Frustrating spins 3/2 on a 7-site fragment of the triangular lattice

All 7 sites have spin s = 3/2. H = Σ J Sᵢ·Sⱼ over 8 bonds:
J = 2 on 1–2, 2–3, 5–6, 5–7
J = −1 on 3–4, 4–6
J = x on 1–3, 6–7
As x rises from 0, bound the first point x* at which the ground state's total spin changes.

Bounds are rounded outwards (lower ones down, upper ones up), and the intercepts and slopes of the states' lines are rounded up. Percentages come from the printed bounds.

Write H = A + xB. For x ≤ 0, Lieb–Mattis applies to the sublattices {1,3,4,6,7} and {2,5}, of spins 5×3/2 = 15/2 and 2×3/2 = 3, so S = 9/2. Let E be the lowest energy with S = 9/2, and F that of the other 10 sectors. Certified diagonalization (0.2 s) gives, at x = 0:
S | multiplets | energy ≥ | slope ⟨B⟩ ≤
1/2 | 210 | −23.274 | 3.767
3/2 | 364 | −24.803 | 4.032
5/2 | 426 | −25.955 | 4.086
7/2 | 400 | −26.980 | 4.241
9/2 | 315 | −27.902 | 4.479
11/2 | 210 | −22.946 | 4.480
13/2 | 119 | −17.885 | 4.474
15/2 | 56 | −11.050 | 4.482
The 3 sectors left out have energy ≥ −4.127.

Split B into solvable pieces:
  S₁·S₃ ≥ −(3/2)×(3/2 + 1) = −3.75; likewise S₆·S₇
So B ≥ −2×3.75 = −7.5. By Weyl, F ≥ −26.98 − 7.5x while E's state at x = 0 gives E ≤ −27.901 + 4.479x, so x* ≥ 0.921/11.979 ≥ 0.0768.

E and F are concave, so they lie above their chords and below their states' lines ⟨A⟩ + x⟨B⟩. The spin holds while one of E's lines is under F's chords, and has changed once one of F's lines is under E's chords. A coarse scan first finds the spin changed at x = 1.5, so start there.
x = 1.5: E ≥ −21.251 with line −27.688 + 4.292x, and F ≥ −23.548 (S = 5/2) with line −21.68 − 1.244x.
  −27.901 + 4.479x minus F's chord is −0.921 at 0 and 2.3655 at 1.5, so x* ≥ 1.5×0.921/3.2865 ≥ 0.42.
  −21.68 − 1.244x minus E's chord is 6.222 at 0 and −2.295 at 1.5, so x* ≤ 1.5×6.222/8.517 ≤ 1.10.
x = 0.8: E ≥ −24.329 with line −27.886 + 4.449x, and F ≥ −23.902 (S = 7/2) with line −26.4 + 3.125x.
  [0, 0.8] is safe: at worst, at 0.8, −24.326 < −23.902.
  −27.886 + 4.449x minus F's chord is −0.4248 at 0.8 and 2.3355 at 1.5, so x* ≥ 0.8 + 0.7×0.4248/2.7603 ≥ 0.90.
x = 1.2: E ≥ −22.558 with line −27.836 + 4.4x, and F ≥ −23.26 (S = 5/2) with line −22.496 − 0.635x.
  −27.886 + 4.449x minus F's chord is −0.4248 at 0.8 and 0.7128 at 1.2, so x* ≥ 0.8 + 0.4×0.4248/1.1376 ≥ 0.94.
  −22.496 − 0.635x minus E's chord is 1.325 at 0.8 and −0.7 at 1.2, so x* ≤ 0.8 + 0.4×1.325/2.025 ≤ 1.07.
x = 1: E ≥ −23.441 with line −27.87 + 4.43x, and F ≥ −23.334 (S = 7/2) with line −25.889 + 2.556x.
  [0.8, 1] is safe: at worst, at 1, −23.440 < −23.334.
  −27.87 + 4.43x minus F's chord is −0.106 at 1 and 0.706 at 1.2, so x* ≥ 1 + 0.2×0.106/0.812 ≥ 1.026.
  −25.889 + 2.556x minus E's chord is 0.108 at 1 and −0.2638 at 1.2, so x* ≤ 1 + 0.2×0.108/0.3718 ≤ 1.059.
x = 1.07: E ≥ −23.1306 with line −27.861 + 4.4211x, and F ≥ −23.2021 (S = 5/2) with line −22.9627 − 0.2236x.
  −27.861 + 4.4211x minus F's chord is −0.1059 at 1 and 0.071677 at 1.07, so x* ≥ 1 + 0.07×0.1059/0.177577 ≥ 1.041.
  −22.9627 − 0.2236x minus E's chord is 0.2547 at 1 and −0.071352 at 1.07, so x* ≤ 1 + 0.07×0.2547/0.326052 ≤ 1.055.
x = 1.05: E ≥ −23.219 with line −27.8639 + 4.4238x, and F ≥ −23.2091 (S = 7/2) with line −25.7512 + 2.4212x.
  [1, 1.05] is safe: at worst, at 1.05, −23.218 < −23.210.
  −27.8639 + 4.4238x minus F's chord is −0.00981 at 1.05 and 0.071666 at 1.07, so x* ≥ 1.05 + 0.02×0.00981/0.081476 ≥ 1.0524.
  −22.9627 − 0.2236x minus E's chord is 0.02152 at 1.05 and −0.071352 at 1.07, so x* ≤ 1.05 + 0.02×0.02152/0.092872 ≤ 1.0547.

So 1.0524 ≤ x* ≤ 1.0547. The width is 0.22% of the lower end, and Weyl's bound reached 7.3% of that end. To first order in x, S = 7/2 would cross at (−26.98 + 27.902)/(4.479 − 4.241) ≈ 3.87. Classical spins start to cant near 1.00. Further diagonalization finds a ground state with S = 5/2 at x = 1.06, 1.5 and 2; S = 1/2 at x = 3, 5 and 10.